Which solvable potential comes closest to a charge screened by an exponential cloud?

In the continuum in three dimensions, H = −½∇² + V(r) in atomic units, with V(r) = −(1/r + 0.1)e^(−0.2r). With n radial nodes, bound the levels (n = 0, ℓ = 0), (n = 0, ℓ = 1) and (n = 1, ℓ = 0) by pointwise comparison with solvable potentials. Errors, in brackets, are relative to the binding energy.

Bounds are rounded outwards (lower ones down, upper ones up). Errors and the gap come from the printed numbers.

Let U be V plus the centrifugal term. If U − W ≥ c everywhere, min–max puts each level above c plus W's level, and U − W ≤ c puts it below. Each c is proved in interval arithmetic, for rounded parameters. Only some of the forms tried are listed. On each side the last is the best, leaving aside any that barely improves on a simpler one. Errors are measured from the middle of the node count's interval.

For n = 0, ℓ = 0, U = −(1/r + 0.1)e^(−0.2r), and a validated node count gives −0.401585 < E < −0.401584.
- The Coulomb form, W = ½[s(s − 1)/r² − b/r], has the level ½[−b²/(2n + 2s)²]. With s = 1 and b = 2: W = −1/r and U − W ≥ 0, tightest at r = ∞. Adding ½[−(2/2)²] ≈ −0.5000 gives E ≥ −0.500 (25%).
- Kratzer, with s = 0.95 and b = 1.81: W = −0.02375/r² − 0.905/r and U − W ≥ 0, tightest at r ≈ 0.50 and ∞. Adding ½[−(1.81/1.9)²] ≈ −0.4538 gives E ≥ −0.454 (13%).
- The Eckart form, W = ½[s(s − 1)α²/sinh²(αr) − bα coth(αr)], has the level ½[−b²/(2n + 2s)² − α²(n + s)²] if b > 2α(n + s)². With α = 0.11, s = 1 and b = 2.01: W = −0.11055 coth(0.11r) and U − W ≥ 0.10809, tightest at r ≈ 1.4. Adding ½[−(2.01/2)² − 0.11²] ≈ −0.51106 gives E ≥ −0.4030 (0.35%).
- Coulomb, with s = 1 and b = 2: W = −1/r and U − W ≤ 0.1, tightest at r = 0. Adding ½[−(2/2)²] ≈ −0.50000 gives E ≤ −0.4000 (0.39%).
- Eckart, with α = 0.077, s = 1 and b = 2: W = −0.077 coth(0.077r) and U − W ≤ 0.101755, tightest at r ≈ 2.0. Adding ½[−(2/2)² − 0.077²] ≈ −0.5029645 gives E ≤ −0.40120 (0.096%).
- From above, the search found no gain from moving s away from 1 in the Coulomb form.
The gap is 0.45%. This is how far the two best curves lie from U:
r | 0.28 | 0.67 | 1.3 | 2.4 | 3.8
probability inside r | 2% | 15% | 48% | 86% | 98%
Eckart, below | 0.01085 | 0.00181 | 0.00003 | 0.00064 | 0.00177
Eckart, above | 0.00125 | 0.00071 | 0.00018 | 0.00006 | 0.00097

For n = 0, ℓ = 1, U = −(1/r + 0.1)e^(−0.2r) + 1/r², and a validated node count gives −0.036487 < E < −0.036486.
- Eckart, with α = 0.12, s = 2 and b = 2.05: W = 0.0144/sinh²(0.12r) − 0.123 coth(0.12r) and U − W ≥ 0.122948, tightest at r ≈ 3.8 and ∞. Adding ½[−(2.05/4)² − 0.24²] ≈ −0.1601281 gives E ≥ −0.03719 (1.9%).
- Coulomb, with s = 2 and b = 1.89: W = 1/r² − 0.945/r and U − W ≤ 0.07905, tightest at r ≈ 4.3. Adding ½[−(1.89/4)²] ≈ −0.11163 gives E ≤ −0.0325 (11%).
- Eckart, with α = 0.11, s = 2.01 and b = 2.04: W = 0.012282105/sinh²(0.11r) − 0.1122 coth(0.11r) and U − W ≤ 0.11706, tightest at r ≈ 5.1. Adding ½[−(2.04/4.02)² − 0.2211²] ≈ −0.153202 gives E ≤ −0.03614 (0.95%).

For n = 1, ℓ = 0, U = −(1/r + 0.1)e^(−0.2r), and a validated node count gives −0.039776 < E < −0.039775.
- Eckart, with α = 0.11, s = 1 and b = 2.02: W = −0.1111 coth(0.11r) and U − W ≥ 0.11085, tightest at r ≈ 2.4. Adding ½[−(2.02/4)² − 0.22²] ≈ −0.15171 gives E ≥ −0.0409 (2.8%).
- Coulomb, with s = 1 and b = 1.89: W = −0.945/r and U − W ≤ 0.07905, tightest at r ≈ 4.3. Adding ½[−(1.89/4)²] ≈ −0.11163 gives E ≤ −0.0325 (18%).
- Eckart, with α = 0.1, s = 1 and b = 2: W = −0.1 coth(0.1r) and U − W ≤ 0.106035, tightest at r ≈ 4.8. Adding ½[−(2/4)² − 0.2²] ≈ −0.145000 gives E ≤ −0.03896 (2.1%).

By these comparisons, the step from (n = 1, ℓ = 0) up to (n = 0, ℓ = 1) is between 0.0017 and 0.0048, which proves their order.